Free energy of the spin-½ transverse-field Ising antiferromagnet on the bow-tie lattice with two types of bond at T = 2

The infinite bow-tie lattice has sites A and B in each cell (x,y). With a bare letter meaning cell 0, the bonds of type 1 are the translates of A–B, A–B(−1,0), A–B(0,−1) and A–B(−1,−1); those of type 2 are the translates of A–A(1,0). Each site has Pauli matrices X, Y, Z, and H is the sum of XᵢXⱼ over bonds of type 1, (1/4) XᵢXⱼ over bonds of type 2 and −2 Zᵢ over sites. Bound f = −T ln tr e^(−H/T) per site.

Bounds are rounded outwards (lower ones down, upper ones up). Gaps and their scale Δ come from the printed numbers, and Δ is rounded up.

Cover the lattice with copies of a tile of N sites. The product of their Gibbs states gives Nf ≤ −T ln tr e^(−H_tile/T) + ⟨cut bonds⟩ (Gibbs–Bogoliubov). For a lower bound, put bonds related by H's symmetries in one class, and divide each coupling in the tile by the share of its class that the tiles keep. H is then the mean of that tiling's symmetric images, and as f is concave in H, Nf is at least the scaled tile's free energy.

The tile 1 = A, 2 = B has these levels.
even number of ↓: on ↑↑, ↓↓, [−4, 1; 1, 4] gives −√17, √17
odd number of ↓: on ↑↓, ↓↑, [0, 1; 1, 0] gives −1, 1
The trace is e^(2.062) + e^(1/2) + e^(−1/2) + e^(−2.06) ≈ 10.24, and the cut bonds average zero, so f ≤ −2.3263. It lacks a class of bond, and so gives no lower bound.

The tile 1 = B(0,−1), 2 = A, 3 = B, 4 = A(1,0), repeated by (2,0) and (1,1), has these levels.
even number of ↓: −8.504, −2.572, −1/4 (×2), −0.0005, 1/4, 2.728, 8.599
odd number of ↓: −6.296, −17/4, −√257/4, −2.408, 2.546, 15/4, √257/4, 6.658
With them unrounded, the trace is e^(4.25) + e^(3.15) + e^(17/8) + e^(2.00) + e^(1.29) + … ≈ 121.3, so f ≤ −2.3991. Scaling 1–2, 2–3, 1–4, 2–4, 3–4 by 2 makes the trace e^(5.087) + e^(4.619) + e^(9/4) + e^(2.19) + e^(2.02) + … ≈ 296.7, so f ≥ −2.8464.

These are the bounds from the tiles found to keep the most squared coupling, with times that leave out that search.
N | bonds kept | f ≥ | f ≤ | time
2 | 1 of 5 | – | −2.3263 | <0.01 s
4 | 5 of 10 | −2.8464 | −2.3991 | 0.01 s
6 | 8 of 15 | −2.7846 | −2.4315 | 0.02 s
8 | 12 of 20 | −2.7531 | −2.4424 | 0.03 s
10 | 16 of 25 | −2.7470 | −2.4518 | 0.5 s

Now order the sites by y, then x, then letter. Give each a shield, a few earlier sites, and let h be its bonds to earlier sites plus its field. By strong subadditivity, f is at least the mean over sites of ⟨h⟩ − T[S(site and shield) − S(shield)]. Each term alone is at least −T ln λmax(R), where R is e^(−h/T) traced over the site.
A has the earlier neighbours B(−1,0), A(−1,0), B(0,−1), B(−1,−1), and R has eigenvalues 3.253 (×6), 3.559 (×6), 5.658 (×2), 6.888 (×2). Its shield then grows by B(1,−1).
B has the earlier neighbour A, and R = 3.386. Its shield then grows by B(−1,0), B(1,−1), B(0,−1), B(2,−1).
So −ln(6.888 × 3.386) gives f ≥ −3.15. The Markov entropy decomposition instead minimizes that mean over density matrices that agree wherever their images under H's symmetries overlap, with shields grown to k sites. Its gap to the best tiling's f ≤ −2.4518 is given relative to Δ = 1.21, the most that the best lower bound lets f lie below −T ln 2.
k | unknown averages | f ≥ | gap/Δ | time
1 | 225 | −2.7496 | 25% | 0.3 s
2 | 225 | −2.6765 | 19% | 0.3 s
3 | 263 | −2.6513 | 16% | 0.5 s
4 | 360 | −2.6044 | 13% | 0.9 s
5 | 1661 | −2.5926 | 12% | 22 s

These are some uncertified averages in the density matrices that attain those bounds.
average | k = 1 | k = 2 | k = 5
⟨XX⟩ on A, B | −0.522 | −0.466 | −0.431
⟨XX⟩ on A, A(1,0) | 0.313 | 0.202 | 0.316
⟨Z⟩ on A | 0.589 | 0.596 | 0.610
⟨Z⟩ on B | 0.509 | 0.571 | 0.602
⟨XX⟩ on B(−1,0), B(0,−1) | 0.746 | 0.436 | 0.321
⟨XX⟩ on B(−1,0), B(−1,−1) | 0.745 | 0.660 | 0.333
⟨XX⟩ on A(−1,0), B(0,−1) | −0.500 | −0.075 | −0.347
⟨XX⟩ on B(0,−1), B(−1,−1) | 0.746 | 0.358 | 0.344

With translations as the only lattice symmetry, k = 2 gives −2.7044. For comparison, the high-temperature series −T ln 2 − (193/64)T⁻¹ + (1/4)T⁻² + (6571/2048)T⁻³ is no bound. It is set beside the bounds on f here.
T | k = 2 ≥ | tiles ≤ | series
8 | −5.966 | −5.870 | −5.912
4 | −3.552 | −3.391 | −3.461
2 | −2.677 | −2.451 | −2.431
1 | −2.480 | −2.219 | −0.250
1/2 | −2.461 | −2.183 | 20.290